Quantum free energy of a uniaxial quartic trap at T = 1/2

With ħ and Boltzmann's constant 1, H = (p_x² + p_y² + p_z²)/2 + V on the whole of space, and V = x² + y² + (x² + y² + z²)². Bound F = −T ln Z, where Z = tr e^(−H/T).

Bounds are rounded outwards (lower ones down, upper ones up), and the gaps between them come from the printed numbers, unless stated otherwise.

Expanded, V = x⁴ + 2x²y² + 2x²z² + y⁴ + 2y²z² + z⁴ + x² + y².

Take a Gaussian state centred at 0 with covariances [1/5, 0, 0; 0, 1/5, 0; 0, 0, 1/4] in position and [13/10, 0, 0; 0, 13/10, 0; 0, 0, 11/10] in momentum. By Wick, ⟨x⁴⟩ = 3/25, ⟨x²y²⟩ = 1/25, ⟨x²z²⟩ = 1/20, ⟨y⁴⟩ = 3/25, ⟨y²z²⟩ = 1/20, ⟨z⁴⟩ = 3/16, ⟨x²⟩ = 1/5 and ⟨y²⟩ = 1/5, so ⟨H⟩ = 37/20 + 3/25 + 2/25 + 1/10 + 3/25 + 1/10 + 3/16 + 1/5 + 1/5 = 1183/400. The covariances' product has eigenvalues (n + ½)² = 13/50, 13/50, 11/40, and those Bose occupations give the entropy S = Σ[(n + 1)ln(n + 1) − n ln n] ≈ 0.2266. Any state has ⟨H⟩ − TS ≥ F (Gibbs–Bogoliubov), so F ≤ 2.8442.

Oscillator states |n,m,l⟩ of frequencies 5/2, 5/2 and 2 have ⟨H⟩ = (6/25)n² + (8/25)nm + (2/5)nl + (6/25)m² + (2/5)ml + (3/8)l² + (9/4)n + (9/4)m + (71/40)l + 1143/400, whose lowest values are 2.858, 5.008, 5.348, 5.348, 7.898, 7.898, 7.908. By Peierls's inequality their Boltzmann factors sum to at most Z, so all those with n, m, l ≤ 9 together give F ≤ 2.8440.

From below, V = (5/2)x² + (5/2)y² + (3/2)z² − 9/16 + P with P = (x² + y² + z² − 3/4)² ≥ 0. Dropping P lowers every level, and leaves a harmonic well with floor −9/16 and ω² = 3, 5, 5. The floor plus Σ T ln(2 sinh(ω/2T)), about −0.5625 + 0.8501 + 1.1123 + 1.1123, gives F ≥ 2.5122.

Another split, picked for its gap in a larger basis, is V = 7x² + 7y² + 6z² − 9 + P with P = (x² + y² + z² − 3)². Now keep P, and let Π project on the harmonic well's states of few quanta. The levels of ΠHΠ bound F from above. Replacing P by the smaller PΠ(ΠPΠ)⁻¹ΠP (Bazley–Fox) bounds it from below, and changes only finitely many harmonic levels, so the rest sum exactly. Gaps are relative to the estimated mean energy above V's minimum, Δ ≈ 2.91.
quanta | states | F ≥ | F ≤ | gap/Δ | time
1 | 4 | 1.981 | 3.274 | 44% | <0.01 s
2 | 10 | 2.791 | 2.844 | 1.8% | 0.01 s
3 | 20 | 2.813 | 2.833 | 0.69% | 0.02 s
4 | 35 | 2.81818 | 2.81898 | 0.027% | 0.03 s
6 | 84 | 2.81826 | 2.81841 | 0.0052% | 0.07 s
8 | 165 | 2.8182797 | 2.8182843 | 0.00016% | 0.2 s
11 | 364 | 2.8182801 | 2.8182806 | 1.7×10⁻⁵% | 1 s
With 20 states the first levels lie in [2.82, 2.85], [4.87, 4.89], [5.27, 5.29], [5.27, 5.29], [7.04, 7.88], [7.30, 8.08], [7.30, 8.08]. With the first split, 84 states would leave an unrounded gap of 0.037% of Δ. That split's harmonic bound beats the first row's lower bound.

These are the bounds on F over a range of temperatures, with each simple method's parameters chosen anew.
T | harmonic: F ≥ | 364 states | Gaussian: F ≤ | Peierls: F ≤
1 | 2.142 | [2.530, 2.531] | 2.581 | 2.570
1/2 | 2.512 | [2.818, 2.819] | 2.845 | 2.844
1/4 | 2.539 | [2.834, 2.835] | 2.858 | 2.858
1/8 | 2.539 | [2.834, 2.835] | 2.858 | 2.857